Density-matrix bounds for H₂GeAsH as the Ge–As bond stretches, (8e, 8o)

The model geometry is planar Cs, with these bond lengths in Å: Ge–As 2.23; Ge–H1 1.54; Ge–H2 1.54; As–H3 1.53. Angles: H1–Ge–As 122°, H2–Ge–As 127°, H3–As–Ge 90°. Dihedral: H1–Ge–As–H3 180°. From there Ge–As is set to r = 1.9, 2.23, 2.7, 3.2, 3.8, 4.5 and 5.6 Å, the pieces moving rigidly. At each point H is the Coulomb Hamiltonian of 8 electrons in the 8 natural orbitals of a ¹A′ CASSCF/cc-pVDZ solution, with 30 inner orbitals (22 a′, 8 a″) kept full. This finite model is defined by its integrals in double precision, and its lower bounds say nothing about the continuum.

Orbitals at 2.23 Å (Cs labels; main atomic weights):
1 (a′): σ(Ge–H1); H1 1s 43%, Ge 4p 24%, Ge 4s 23%
2 (a′): σ(As–H3); As 4p 56%, H3 1s 34%
3 (a′): σ(Ge–As); As 4p 43%, Ge 4p 25%, H3 1s 13%
4 (a″): π(Ge–As); As 4p 60%, Ge 4p 39%
5 (a″): π*(Ge–As); Ge 4p 59%, As 4p 39%
6 (a′): σ*(Ge–As, Ge–H1); As 4p 36%, Ge 4s 35%
7 (a′): σ*(As–H3); H3 1s 43%, As 4p 33%
8 (a′): σ*(Ge–As, Ge–H1); Ge 4p 45%, H1 1s 24%

E(r) is H's lowest singlet eigenvalue, in millihartree (mEh) from −4311.220 hartree. The correlation energy will mean its depth below the restricted Hartree–Fock solution of H that is reached from Φ, the closed-shell determinant of these orbitals with most weight in that state. How do the lower bounds hold up along this path, and do MP2 or coupled cluster fall below them?

Energy bounds are rounded outwards (lower ones down, upper ones up), and MP2, CCSD and CCSD(T) energies towards E. The bounds' gaps, and the percentages that follow, come from the printed numbers.

⟨H⟩ is linear in the one- and two-electron density matrices (the moments), so its minimum under conditions that every state obeys is a lower bound, here certified in interval arithmetic. The minimizing moments are called the optimum. With annihilators a, occupations n = a†a and their total N, ⟨B†B⟩ ≥ 0 for any linear combination B of monomials aa (D), a†a† (Q) or a†a (G). For aaa (T1) or a†aa (T2), the three-electron terms cancel in ⟨B†B + BB†⟩ ≥ 0. The moments are spin-invariant, and obey the sum rules ⟨X(N − 8)⟩ = ⟨XS_z⟩ = 0 for X = 1 or a†a.

Full CI gives the trial state Ψ (¹A′), which is numerically exact, so the gaps below are the lower bounds' own slack.
r | natural occupations | weight of Φ | correlation energy | E ≤
1.9 Å | 1.98 1.97 1.97 1.96 0.05 0.04 0.02 0.02 | 0.94 | 62.6 | −3.351
2.23 Å | 1.98 1.97 1.96 1.90 0.10 0.04 0.03 0.02 | 0.91 | 73.5 | −74.265
2.7 Å | 1.98 1.97 1.92 1.77 0.23 0.08 0.03 0.02 | 0.83 | 93.9 | −47.503
3.2 Å | 1.97 1.97 1.78 1.52 0.47 0.22 0.03 0.02 | 0.66 | 99.9 | −2.519
3.8 Å | 1.97 1.97 1.46 1.19 0.81 0.54 0.03 0.02 | 0.40 | 95.6 | 23.759
4.5 Å | 1.98 1.97 1.20 1.05 0.95 0.81 0.03 0.02 | 0.25 | 97.1 | 30.754
5.6 Å | 1.98 1.97 1.05 1.01 0.99 0.96 0.03 0.02 | 0.19 | 99.2 | 32.134

Lower bounds, with each gap as a share of the correlation energy:
r | DQ | DQG | DQG+T1 | DQG+T1+T2
1.9 Å | −199.4 (313%) | −13.14 (16%) | −5.95 (4.2%) | −3.504 (0.24%)
2.23 Å | −457 (521%) | −82.55 (11%) | −76.35 (2.8%) | −74.482 (0.30%)
2.7 Å | −833 (837%) | −57.27 (10%) | −50.36 (3.0%) | −48.025 (0.56%)
3.2 Å | −1082 (1081%) | −12.25 (9.7%) | −5.38 (2.9%) | −3.287 (0.77%)
3.8 Å | −1298 (1383%) | 16.77 (7.3%) | 22.268 (1.6%) | 23.479 (0.29%)
4.5 Å | −1492 (1568%) | 26.85 (4.0%) | 30.157 (0.61%) | 30.708 (0.047%)
5.6 Å | −1719 (1765%) | 29.72 (2.4%) | 31.834 (0.30%) | 32.130 (0.0040%)
mean seconds | 0.1 | 0.2 | 0.5 | 4.0

Next is the DQG optimum, uncertified. An eigenvalue is the least value of a condition's mean square over B with coefficients of norm 1 (– if above −10⁻⁵).
r | DQG gap | largest difference from Ψ's occupations | T1 eigenvalue | T2 eigenvalue | gap closed by T1
1.9 Å | 9.789 | 0.0094 | −0.0094 | −0.014 | 73%
2.23 Å | 8.285 | 0.013 | −0.0093 | −0.013 | 75%
2.7 Å | 9.767 | 0.010 | −0.013 | −0.023 | 71%
3.2 Å | 9.731 | 0.062 | −0.022 | −0.035 | 71%
3.8 Å | 6.989 | 0.055 | −0.043 | −0.064 | 79%
4.5 Å | 3.904 | 0.062 | −0.046 | −0.077 | 85%
5.6 Å | 2.414 | 0.034 | −0.046 | −0.076 | 88%

At 1.9 Å, where the DQG gap is largest in mEh, Ψ has the leading weights |22220000⟩ 0.939, |22202000⟩ 0.015, |22020200⟩ 0.0095 (digits are occupations of that point's natural orbitals, in order). The DQG optimum violates T1, for example on orbitals 2 [σ(Ge–As, Ge–H, As–H)], 3 [σ(As–H3)], 6 [σ*(As–H3)] and 7 [σ*(Ge–H1)]. Take B₁ = a₇↑a₆↑a₃↑ and B₂ = a₇↑a₆↑a₂↑ (braces are anticommutators).
rounded mean of | Ψ | DQG
{B₁†, B₁} = n₃↑n₆↑n₇↑ + (1−n₃↑)(1−n₆↑)(1−n₇↑) = 1 − n₃↑ − n₆↑ − n₇↑ + n₃↑n₆↑ + n₃↑n₇↑ + n₆↑n₇↑ | 0.0041 | 0.0037
{B₂†, B₂} = n₂↑n₆↑n₇↑ + (1−n₂↑)(1−n₆↑)(1−n₇↑) | 0.0064 | 0.0036
{B₁†, B₂} = [n₆↑n₇↑ − (1−n₆↑)(1−n₇↑)]a†₃↑a₂↑ = −(1 − n₆↑ − n₇↑)a†₃↑a₂↑ | 0.0043 | 0.0055
In the last column the cross term's size exceeds the Cauchy–Schwarz limit √(0.0037×0.0036) = 0.0036. For B = B₁ − B₂, ⟨B†B + BB†⟩ = 0.0037 + 0.0036 − 2×0.0055 = −0.0037, against 0.0019 in Ψ. Alone, this 2×2 block gives E ≥ −13.10, closing 0.4% of the gap.

That optimum also violates T2, for example on orbitals 2 [σ(Ge–As, Ge–H, As–H)], 4 [π(Ge–As)], 5 [π*(Ge–As)] and 6 [σ*(As–H3)]. Take B₁ = a†₆↓a₅↑a₂↓ and B₂ = a†₆↓a₆↑a₄↓.
rounded mean of | Ψ | DQG
{B₁†, B₁} = n₂↓n₅↑(1−n₆↓) + (1−n₂↓)(1−n₅↑)n₆↓ = n₆↓ + n₂↓n₅↑ − n₂↓n₆↓ − n₅↑n₆↓ | 0.0229 | 0.0212
{B₂†, B₂} = n₄↓n₆↑(1−n₆↓) + (1−n₄↓)(1−n₆↑)n₆↓ | 0.0036 | 0.0005
{B₁†, B₂} = [(1−n₆↓) + n₆↓]a†₂↓a†₅↑a₆↑a₄↓ = a†₂↓a†₅↑a₆↑a₄↓ | 0.0030 | 0.0069
In the last column the cross term's size exceeds the Cauchy–Schwarz limit √(0.0212×0.0005) = 0.0033. For B = B₁ − 3B₂, ⟨B†B + BB†⟩ = 0.0212 + 9×0.0005 − 6×0.0069 = −0.0157, against 0.0373 in Ψ. Alone, this 2×2 block gives E ≥ −13.11, closing 0.3% of the gap.

At 2.23 Å, Ψ has the leading weights |22220000⟩ 0.909, |22202000⟩ 0.038, |22111100⟩ 0.010. The DQG optimum violates T1, for example on orbitals 2 [σ(As–H3)], 3 [σ(Ge–As)] and 7 [σ*(As–H3)]. For B = a₇↓a₃↑a₂↑, {B†, B} = n₂↑n₃↑n₇↓ + (1−n₂↑)(1−n₃↑)(1−n₇↓) = 1 − n₂↑ − n₃↑ − n₇↓ + n₂↑n₃↑ + n₂↑n₇↓ + n₃↑n₇↓ has the mean 0.0022 in Ψ, but −0.0010 in that optimum. Alone, this inequality gains next to nothing.

That optimum also violates T2, for example on orbitals 3 [σ(Ge–As)], 4 [π(Ge–As)], 5 [π*(Ge–As)] and 6 [σ*(Ge–As, Ge–H1)]. Take B₁ = a†₄↓a₅↑a₃↑ and B₂ = a†₅↓a₆↑a₅↑.
rounded mean of | Ψ | DQG
{B₁†, B₁} = n₃↑(1−n₄↓)n₅↑ + (1−n₃↑)n₄↓(1−n₅↑) = n₄↓ − n₃↑n₄↓ + n₃↑n₅↑ − n₄↓n₅↑ | 0.0505 | 0.0513
{B₂†, B₂} = n₅↑(1−n₅↓)n₆↑ + (1−n₅↑)n₅↓(1−n₆↑) | 0.0046 | 0.0017
{B₁†, B₂} = −[n₅↑ + (1−n₅↑)]a†₃↑a†₅↓a₆↑a₄↓ = −a†₃↑a†₅↓a₆↑a₄↓ | −0.0094 | −0.0122
In the last column the cross term's size exceeds the Cauchy–Schwarz limit √(0.0513×0.0017) = 0.0093. For B = B₁ + 4B₂, ⟨B†B + BB†⟩ = 0.0513 + 16×0.0017 − 8×0.0122 = −0.0191, against 0.0489 in Ψ. Alone, this 2×2 block gains next to nothing.

At 5.6 Å, Ψ has the leading weights |22111100⟩ 0.241, |22220000⟩ 0.195, |22202000⟩ 0.191. The DQG optimum violates T1, for example on orbitals 3 [σ(Ge–As)], 4 [π(Ge–As)], 5 [π*(Ge–As)] and 6 [σ*(Ge–As)]. Take B₁ = a₅↑a₃↓a₃↑ and B₂ = a₆↑a₄↓a₃↑.
rounded mean of | Ψ | DQG
{B₁†, B₁} = n₃↑n₃↓n₅↑ + (1−n₃↑)(1−n₃↓)(1−n₅↑) = 1 − n₃↑ − n₃↓ − n₅↑ + n₃↑n₃↓ + n₃↑n₅↑ + n₃↓n₅↑ | 0.374 | 0.478
{B₂†, B₂} = n₃↑n₄↓n₆↑ + (1−n₃↑)(1−n₄↓)(1−n₆↑) | 0.167 | 0.051
{B₁†, B₂} = [n₃↑ + (1−n₃↑)]a†₃↓a†₅↑a₆↑a₄↓ = a†₃↓a†₅↑a₆↑a₄↓ | −0.248 | −0.198
In the last column the cross term's size exceeds the Cauchy–Schwarz limit √(0.478×0.051) = 0.156. For B = B₁ + 2B₂, ⟨B†B + BB†⟩ = 0.478 + 4×0.051 − 4×0.198 = −0.110, against 0.050 in Ψ. Alone, this 2×2 block gains next to nothing.

MP2, CCSD (iterated from the CISD amplitudes) and CCSD(T) are floating-point values for the same H, on the restricted Hartree–Fock solution that Φ relaxes to. A – means that the method was not run, the reference being too poor, or did not converge. A ? means that the printed bounds do not decide. Unmarked values lie above E.
r | HOMO–LUMO gap (hartree) | MP2 | CCSD | CCSD(T)
1.9 Å | 0.49 | 15.1 | −2.99 | −3.202
2.23 Å | 0.37 | −50.9 | −73.67 | −73.95
2.7 Å | 0.28 | −11.4 | −44.3 | −46.83
3.2 Å | 0.25 | 64.3 | 9.3 | −2.77 ?
3.8 Å | 0.27 | 93.9 | 32.7 | 24.37
4.5 Å | 0.28 | 103.1 | – | –
5.6 Å | 0.28 | 106.5 | – | –
None of the values shown falls below a lower bound.

One point's lower bound and another's upper bound enclose E(5.6 Å) − E(2.23 Å), which the trial energies put at 106.399.
conditions | at least | at most | width over that
DQG | 29.72 − (−74.265) = 103.985 | 32.134 − (−82.55) = 114.684 | 10%
DQG+T1 | 31.834 − (−74.265) = 106.099 | 32.134 − (−76.35) = 108.484 | 2.2%
DQG+T1+T2 | 32.130 − (−74.265) = 106.395 | 32.134 − (−74.482) = 106.616 | 0.21%
DQG proves that 2.23 Å is the lowest of these points in this orbital space, whereas DQ cannot rule out 1.9 Å, 2.7 Å, 3.2 Å, 3.8 Å, 4.5 Å or 5.6 Å.